O(6) quantum rotors on the zigzag chain

Each site of the infinite zigzag chain (short bonds join i to i + 1, and long bonds i to i + 2) has a unit vector n with 6 components, whose squared angular momentum L² has levels l(l + 4). A site has 2 short bonds and 2 long bonds.
H = ½ Σ L_i² − (3/2) Σ_short n_i·n_j − (3/8) Σ_long n_i·n_j.
Bound the ground-state energy per site, e.

Bounds are rounded outwards (lower ones down, upper ones up). Gaps come from the printed bounds.

Write the coupling as −(15/8)n·γn, where the matrix γ has 0.4 on short bonds and 0.1 on long bonds. Then −1 ≤ γ ≤ 1, and dropping L² gives e ≥ −15/8. Next give each bond the share |γ_ij| of its ends' kinetic energy. Its ground state is rotation invariant, and there it is |γ_ij| times the pendulum L² − (15/4) cos θ, with cos θ = n_i·n_j, which is tridiagonal on the zonal harmonics C_l, since cos θ C_l = ((l + 4)C_(l+1) + l C_(l−1))/(2l + 4). Its off-diagonal entries are negative, so putting any positive numbers in place of the C_l bounds it by the least ratio of a row's value to its C_l. Successive ratios C_l/C_(l−1) = 0.12, 0.0764, 0.0598, 1, 1, … give at least −0.45. The shares add up to ½ per site, so e ≥ −0.225.

Completing a square gives L_i² ≥ div F_i − F_i² for any tangent field F_i. For a matrix B = b(γ), let F_i be the part of (Bn)_i tangent to the sphere, and s = n_i·(Bn)_i. Then L_i² ≥ 5(B_ii − s) + s² − (Bn)_i², and s² − 5s ≥ −25/4. What is left of H is a quadratic form in unit vectors, which its extreme eigenvalue bounds, so
e ≥ (5/2) tr b − 25/8 − ½ max(b² + (15/4)γ),
with the trace taken per site and the maximum over −1 ≤ γ ≤ 1. Closed walks, with steps u = 0.4 and v = 0.1, give tr γ² = 2u² + 2v² = 0.34, tr γ³ = 6u²v = 0.096, tr γ⁴ = 6u⁴ + 24u²v² + 6v⁴ = 0.1926, tr γ⁵ = 40u⁴v + 60u²v³ = 0.112 and tr γ⁶ = 20u⁶ + 210u⁴v² + 180u²v⁴ + 20v⁶ = 0.13858, while tr γ = 0.
b = 2.682 − 0.699γ has tr b = 2.682 and b² + (15/4)γ = 7.193124 + 0.000564γ + 0.488601γ² ≤ 7.6823, so e ≥ −0.262.
b = 2.642 − 0.727γ − 0.113γ² has tr b = 2.60358 and b² + (15/4)γ = 6.980164 − 0.091468γ − 0.068563γ² + 0.164302γ³ + 0.012769γ⁴ ≤ 6.9973, so e ≥ −0.115.
b = 2.633 − 0.714γ − 0.107γ² − 0.028γ³ has tr b ≈ 2.59393 and b² + (15/4)γ = 6.932689 − 0.009924γ − 0.053666γ² + 0.005348γ³ + 0.051433γ⁴ + 0.005992γ⁵ + 0.000784γ⁶ ≤ 6.9332, so e ≥ −0.107.
The spherical model's b = √(6.89 − (15/4)γ) has tr b ≥ 2.5868 by Gauss quadrature, so e ≥ −0.103.

From above, independent rotors with |ψ|² = exp(κ cos θ) have ⟨cos θ⟩ = m(κ) = I₃(κ)/I₂(κ) and energy (5/8)κm − (15/8)m². No κ that was tried goes below 0. Let h = (15/4)γn. The Jastrow state |ψ|² = exp(½β Σ n·h) has, by parts, the energy ((5/8)β − ½)⟨n·h⟩. Take β = 0.38. Given the neighbours, n·h has the mean |h|m(β|h|). As m(x)/x falls, |h| ≤ 15/4, and ⟨h²⟩ ≥ 153/32 by Griffiths' inequality, ⟨n·h⟩ ≥ 1.275m(1.425) ≥ 0.2908, and e ≤ −0.076. Let |ψ|² be the distribution of the directions of Gaussian vectors, each component with covariance R = (15/4 + 4.9 − (15/4)γ)^(−1/2). Their correlation ρ ≥ 0.0969 and 0.0363 across bonds gives ⟨n_i·n_j⟩ = (75π/256)ρ ₂F₁(½, ½; 4; ρ²) ≥ 0.0892 and 0.0334. The kinetic energy is ⅛ of the Fisher information under rotations, which forgetting the lengths can't raise. So it is at most (15/4)(R_ii (R⁻¹)_ii − 1) ≤ 0.0748, and e ≤ 0.0748 − 3/2 × 0.0892 − 3/8 × 0.0334 ≤ −0.071.

The table collects the lower bounds, by the degree of b. Gaps to −0.076 are relative to the best trial state's |e|, 0.076.
method | e ≥ | gap | seconds
single bonds | −0.225 | 196% | –
degree 1 | −0.262 | 245% | 0.004
degree 2 | −0.115 | 51% | 0.008
degree 3 | −0.107 | 41% | 0.008
degree 5 | −0.103 | 36% | 0.01
degree 8 | −0.103 | 36% | 0.02
square root | −0.103 | 36% | 0.2
So −0.103 ≤ e ≤ −0.076. Second-order perturbation theory gives −(9/4 + 9/64)/30 ≈ −0.080, which isn't excluded. Spin waves give −15/8 + 5/2 × 1.790 ≈ 2.60, above a trial state.

With N components, the coupling scaled as N(N − 1), and the better lower bound's gap relative to the size of the upper bound:
N | factor | e ≥ (bonds) | e ≥ (square root) | e ≤ | state | gap
2 | 1/15 | −0.0153 | −0.0118 | −0.0051 | Jastrow | 131%
3 | 0.2 | −0.0455 | −0.0261 | −0.0153 | Jastrow | 71%
5 | 2/3 | −0.1513 | −0.0716 | −0.0509 | Jastrow | 41%
9 | 2.4 | −0.541 | −0.231 | −0.182 | Jastrow | 27%
16 | 8 | −1.802 | −0.727 | −0.636 | Gaussian | 14%
32 | 496/15 | −7.385 | −2.901 | −2.716 | Gaussian | 6.8%